The saturation field of the spin-1 Heisenberg period-three chain with biquadratic exchange

Each cell n ∈ ℤ has spins aₙ, bₙ and cₙ of length 1 (ħ = 1), and

H = H₀ − h Sᶻ_total, with H₀ = Σₙ [aₙ·bₙ + 1.5 bₙ·cₙ + 0.25 cₙ·aₙ₊₁ − (aₙ·bₙ)² − 1.5 (bₙ·cₙ)² − 0.25 (cₙ·aₙ₊₁)²].

Bracket h_sat, the least h at which the polarized state is a ground state.

Bounds and percentage ranges are rounded outwards (lower ends down, upper ends up). Excesses come from the printed numbers.

The polarized state has ⟨H₀⟩ = 1 + 1.5 × 1 + 0.25 × 1 − 1 − 1.5 × 1 − 0.25 × 1 = 0 per cell. A magnon (one spin lowered by a step) of momentum k costs an eigenvalue of h + T, where the Hermitian matrix T has

T_aa = −1.25, T_bb = −2.5, T_cc = −1.75, T_ab = 1, T_ac = 0.25 e^(−ik), T_bc = 1.5.

With u = cos k, det(h + T) = h³ − 5.5h² + 6.375h + 0.75u − 0.75. This is h(h² − 5.5h + 6.375) at k = 0 and (h − 4)(h² − 1.5h + 0.375) at k = π. Over all k, the largest root in h occurs at k = π. Below it a magnon lowers the energy, so h_sat ≥ h₁ = 4, where det(h + T) = 0.75(u + 1).

N magnons that change H₀ by E prove h_sat ≥ −E/N. A site named twice is lowered twice. On Bloch sums of the magnon pairs a₁b₁, b₁b₁, b₁c₁ and c₁c₁ with momentum 0, H₀ changes by [[−3.75, 2, 0, 0], [2, −7.5, 3, −1.5], [0, 3, −4.25, 3], [0, −1.5, 3, −5.25]], with lowest level at most −11.1018, so h_sat ≥ 5.5509, above h₁. Each row below limits the span from the first magnon to the last, in sites ordered a₁, b₁, c₁, a₂, …, which cramps the larger N.

N | greatest span | states | momentum | mean span | h_sat ≥ | above h₁?
2 | 48 | 147 | 0 | 0.3 | 5.70657 | yes
3 | 24 | 972 | π | 8.1 | 5.13721 | yes
4 | 12 | 1290 | 0 | 6.8 | 5.70015 | yes
5 | 8 | 1134 | π | 6.2 | 5.34829 | yes
6 | 6 | 648 | 0 | 5.6 | 5.23560 | yes

The two magnons favour b₁b₁ (49%), b₁c₁ (23%) and c₁c₁ (17%), with the rest spread over other configurations.

From above, H is the sum of the translates of

K = a₂·b₂ + (3/2) b₂·c₂ + (1/4) c₁·a₂ − (a₂·b₂)² − (3/2) (b₂·c₂)² − (1/4) (c₁·a₂)² − h[aᶻ₂ + bᶻ₂ + (1/2) (cᶻ₁ + cᶻ₂)],

whose polarized state lies below all its states with 1, 2, 3 and 4 magnons beyond h ≈ 5.009, 7.330, 5.505 and 4.620 respectively (no larger number needs more than the highest of these), so h_sat ≤ 7.330. Longer runs of sites, and added terms that cancel between translates, give these upper bounds:

best cluster tried of each length | equal shares | best terms added | excess over 5.70657 | time
c₁…c₂ | 7.330 | 5.7137 | 0.12% | 0.09 s
a₁…b₂ | 8.052 | 5.7079 | 0.023% | 0.3 s
a₁…c₂ | 5.802 | 5.70711 | 0.0095% | 1 s

So 5.70657 ≤ h_sat ≤ 5.70711, which exceeds h₁ by 42.6 to 42.7%. The lower bound comes from the row with N = 2 and greatest span 48, and the upper from the row a₁…c₂, by separate certificates that are not printed.

With coupling g on (cₙ·aₙ₊₁)², and 2, 3 and 4 magnons kept within spans of only 32, 16 and 10 sites, which can understate or hide their binding:

g | h₁ | reached at | from 2 to 4 magnons | best upper bound on a₁…c₂
−0.125 | 4 | k = π | 5.6828 (N = 2) | 5.6834
−0.375 | 4 | k = π | 5.7324 (N = 2) | 5.7331
−0.5 | 4 | k = π | 5.7608 (N = 2) | 5.7616
−0.75 | 4 | k = π | 5.8262 (N = 2) | 5.8270
−1 | 4 | k = π | 5.9052 (N = 2) | 5.9063